The saturation field of a spin-(1, 1, ½) Heisenberg strip with three sites and three squares per cell

Each cell n ∈ ℤ has spins aₙ, bₙ and cₙ of lengths 1, 1 and ½ (ħ = 1), and

H = H₀ − h Sᶻ_total, with H₀ = Σₙ [aₙ·bₙ + aₙ·aₙ₊₁ + bₙ·bₙ₊₁ + bₙ·cₙ + cₙ·aₙ₊₁].

Bracket h_sat, the least h at which the polarized state is a ground state.

Upper bounds are rounded up.

The polarized state has ⟨H₀⟩ = 3 × 1 + 2 × 1/2 = 4 per cell. A magnon (one spin lowered by a step) of momentum k costs an eigenvalue of h + T, where the Hermitian matrix T has

T_aa = −3.5 + 2 cos k, T_bb = −3.5 + 2 cos k, T_cc = −2, T_ab = 1, T_ac = 0.5√2 e^(−ik), T_bc = 0.5√2.

With u = cos k, det(h + T) = h³ + 4uh² − 9h² + 4u²h − 22uh + 24.25h − 8u² + 27u − 19. This is h(h − 2.5)² at k = 0 and (h − 4.5)(h² − 8.5h + 12) at k = π. Over all k, the largest root in h occurs at k = π. Below it a magnon lowers the energy, so h_sat ≥ h₁ = (17 + √97)/4 ≈ 6.71221.

For each spin let ν = s − Sᶻ and β = S⁺/√(2s). Then, summing the quadratic form over sites, H = const + β†(h + T)β + V, with

V = Σₙ [ν(aₙ)ν(bₙ) + ν(aₙ)ν(aₙ₊₁) + ν(bₙ)ν(bₙ₊₁) + ν(bₙ)ν(cₙ) + ν(cₙ)ν(aₙ₊₁) + (h − 3.5) ν(aₙ)(ν(aₙ) − 1)/2 + (h − 3.5) ν(bₙ)(ν(bₙ) − 1)/2].

Every part is nonnegative at h₁, so h_sat = h₁ exactly.

For comparison, H is the sum of the translates of

K = (1/2) (a₁·b₁ + a₂·b₂) + a₁·a₂ + b₁·b₂ + b₁·c₁ + c₁·a₂ − h[(1/2) (aᶻ₁ + aᶻ₂ + bᶻ₁ + bᶻ₂) + cᶻ₁],

whose polarized state lies below all its states with 1, 2, 3 and 4 magnons beyond h ≈ 6.7913, 6.096, 5.381 and 4.683 respectively (no larger number needs more than the highest of these), so h_sat ≤ 6.792. Adding to K the best terms that cancel between translates gives 6.71222.

With coupling g on cₙ·aₙ₊₁, the cluster c₁…c₃ confirms each h₁ as h_sat to 0.00001:

g | h₁ | reached at
−1 | 6.1273 | k = π
0.25 | 6.4143 | k = π
0.5 | 6.5 | k = π
1.5 | 6.9892 | k = π
2 | 7.3392 | k = π
3 | 8.2526 | k = π